Ground-state bootstrap of coupled anharmonic modes

On the whole of ℝ², with ħ = 1, H = ½(p_x² + p_y²) + V and
  V = 0.5x² + 0.1x⁴ − 0.5y² + 0.25y⁴ − x − 0.5x²y.
Bound the ground energy E₀ on both sides.

Bounds, including derived ones, are rounded outwards (lower ones down, upper ones up). Widths, growth factors and percentages come from the printed numbers, and keep two significant digits.

The partial derivatives of V are
  V_x = 0.4x³ − xy + x − 1
  V_y = y³ − 0.5x² − y
Stationarity, ⟨[H, O]⟩ = 0, gives
  O = xp_x: ⟨p_x²⟩ = 0.4⟨x⁴⟩ − ⟨x²y⟩ + ⟨x²⟩ − ⟨x⟩
  O = yp_y: ⟨p_y²⟩ = ⟨y⁴⟩ − 0.5⟨x²y⟩ − ⟨y²⟩
  O = p_x: 0.4⟨x³⟩ − ⟨xy⟩ + ⟨x⟩ − 1 = 0
  O = p_y: ⟨y³⟩ − 0.5⟨x²⟩ − ⟨y⟩ = 0
So E₀ = ⟨ε⟩, with ε = 0.3x⁴ + 0.75y⁴ − 1.25x²y + x² − y² − 1.5x.

Every state has ⟨O†O⟩ ≥ 0, and the ground state also has ⟨O†[H, O]⟩ ≥ 0, as O cannot lower its energy. For O = ∂_x + W, with a polynomial W, these are ⟨P⟩ ≥ 0 and ⟨N⟩ ≥ 0, where
  P = xV_x + W² − W_x, N = ½V_xx − 2WV_x + 0.5|∇W|², and likewise in the other variables.

From below:
  O = ∂_x − 1 + x − 0.32y + 0.14x² − 0.2xy + 0.11y²: P₁ = 0.4196x⁴ − 0.056x³y + 0.0708x²y² − 0.044xy³ + 0.0121y⁴ + 0.28x³ − 1.4896x²y + 0.348xy² − 0.0704y³ + 1.72x² − 0.24xy − 0.1176y² − 3.28x + 0.84y
  O = ∂_y − 0.41 + 0.13x + 0.37y − 0.33x² − 0.03xy + 0.46y²: P₂ = 0.1089x⁴ + 0.0198x³y − 0.3027x²y² − 0.0276xy³ + 1.2116y⁴ − 0.0858x³ − 0.752x²y + 0.0974xy² + 0.3404y³ + 0.2875x² + 0.1208xy − 1.2403y² − 0.0766x − 1.2234y − 0.2019
  ε − 0.5P₁ − 0.5P₂ = 0.03575x⁴ + 0.0181x³y + 0.11595x²y² + 0.0358xy³ + 0.13815y⁴ − 0.0971x³ − 0.1292x²y − 0.2227xy² − 0.135y³ − 0.00375x² + 0.0596xy − 0.32105y² + 0.1783x + 0.1917y + 0.10095
This equals −0.19 + vᵀGv, where the positive pivots of G's Gaussian elimination show that it is a sum of squares:
  v = (y², xy, x², y, x, 1), G = [0.13815, 0.0179, 0.04, −0.0675, −0.078, −0.19; 0.0179, 0.03595, 0.00905, −0.03335, −0.037, −0.023; 0.04, 0.00905, 0.03575, −0.0276, −0.04855, −0.059; −0.0675, −0.03335, −0.0276, 0.05895, 0.0528, 0.09585; −0.078, −0.037, −0.04855, 0.0528, 0.11425, 0.08915; −0.19, −0.023, −0.059, 0.09585, 0.08915, 0.29095], pivots ≈ 0.14, 0.034, 0.024, 0.0068, 0.012, 0.0057
Hence E₀ ≥ −0.19.

From above:
  O = ∂_x + 1.5x − 0.2y: N₃ = −1.2x⁴ + 0.16x³y + 3x²y − 0.4xy² − 2.4x² + 0.4xy + 3x − 0.9y + 1.645
  O = ∂_y − 0.2x + 1.8y: N₄ = 0.4xy³ − 3.6y⁴ − 0.2x³ + 1.8x²y − 0.4xy + 5.1y² + 1.14
  −ε − 0.34N₃ − 0.24N₄ − 0.42V_x − 0.05V_y = 0.108x⁴ − 0.0544x³y − 0.096xy³ + 0.114y⁴ − 0.12x³ − 0.202x²y + 0.136xy² − 0.05y³ − 0.159x² + 0.38xy − 0.224y² + 0.06x + 0.356y − 0.4129
This equals −0.9 + vᵀGv:
  v = (y², xy, x², y, x, 1), G = [0.114, −0.048, −0.0207, −0.025, 0.025, −0.173; −0.048, 0.0414, −0.0272, 0.043, −0.0001, 0.128; −0.0207, −0.0272, 0.108, −0.1009, −0.06, −0.108; −0.025, 0.043, −0.1009, 0.122, 0.062, 0.178; 0.025, −0.0001, −0.06, 0.062, 0.057, 0.03; −0.173, 0.128, −0.108, 0.178, 0.03, 0.4871], pivots ≈ 0.11, 0.021, 0.043, 0.0082, 0.0064, 0.032
Hence E₀ ≤ 0.9.

Give weight 1 to x and y and weight 2 to each momentum. Both conditions, for all O up to a total weight, and stationarity, for products of two such O, form a semidefinite program in the moments. Its least and greatest ⟨H⟩ bound E₀, and its duals are checked exactly. The width between the bounds is relative to the zero-point energy, E₀ − min V ≈ 1.59.

constraints | free moments | lower | upper | width | seconds
⟨V⟩ with position moments only | 14 | −1.4768 | none | — | 0.01
weight 2, without ⟨O†[H, O]⟩ ≥ 0 | 11 | −0.14 | none | — | 0.02
weight 2 (8 operators) | 17 | −0.14 | 0.73 | 0.55 | 0.03
weight 3 (16 operators) | 35 | 0.094 | 0.191 | 0.061 | 0.09
weight 4 (30 operators) | 52 | 0.11094 | 0.1166 | 0.0036 | 0.4
weight 5 (50 operators) | 85 | 0.1111552 | 0.111170 | 9.3×10⁻⁶ | 2
weight 6 (80 operators) | 115 | 0.11115639 | 0.11115644 | 3.1×10⁻⁸ | 11

Trial states give E₀ ≤ 0.175 (Hartree product) and E₀ ≤ 0.11115641 (44 oscillator states a variable). The bootstrap's upper bound passes the first at weight 4.

With constraints left out at weight 4, each bound's distance from the opposite end of the best interval, [0.11115639, 0.11115641], grows by the factor in brackets:

restriction | lower | upper
momenta appear in no product | 0.086 (×120) | 0.63 (×95)
no O above weight 2 mixes variables | 0.1101 (×4.9) | 0.139 (×5.1)
⟨O†O⟩ only without momenta | 0.020 (×420) | 0.26 (×27)
⟨O†O⟩ only to weight 3 | 0.1059 (×24) | 0.171 (×11)
no O of weight 4 acts on x | 0.1097 (×6.7) | 0.128 (×3.1)

The same constraints bound other means. The further columns are uncertified.

mean of | certified at weight 4 | a loose optimum at weight 2, without ⟨O†[H, O]⟩ ≥ 0 | Hartree product state
x | [1.0326, 1.0408] | 0.84 | 1.02
y | [0.826, 0.846] | 0.21 | 0.88
x² | [1.505, 1.521] | 1.29 | 1.43
y² | [1.171, 1.186] | 1.45 | 1.16
xy | [0.993, 1.014] | 0.67 | 0.90
x⁴ | [4.275, 4.333] | 3.45 | 3.75
p_x² | [0.6504, 0.6520] | 0.63 | 0.65

The covariance of x and y is in [0.112, 0.162], so they are correlated. A Gaussian with variances 0.37 and 0.32, centred at (1, 0.92), gives E₀ ≤ 0.226, above the best upper bound by 7.2% of the zero-point energy. The harmonic approximation min V + ½Σω, with min V ≈ −1.477 and ω ≈ 1.34, 2.37, gives 0.378, which is provably too high.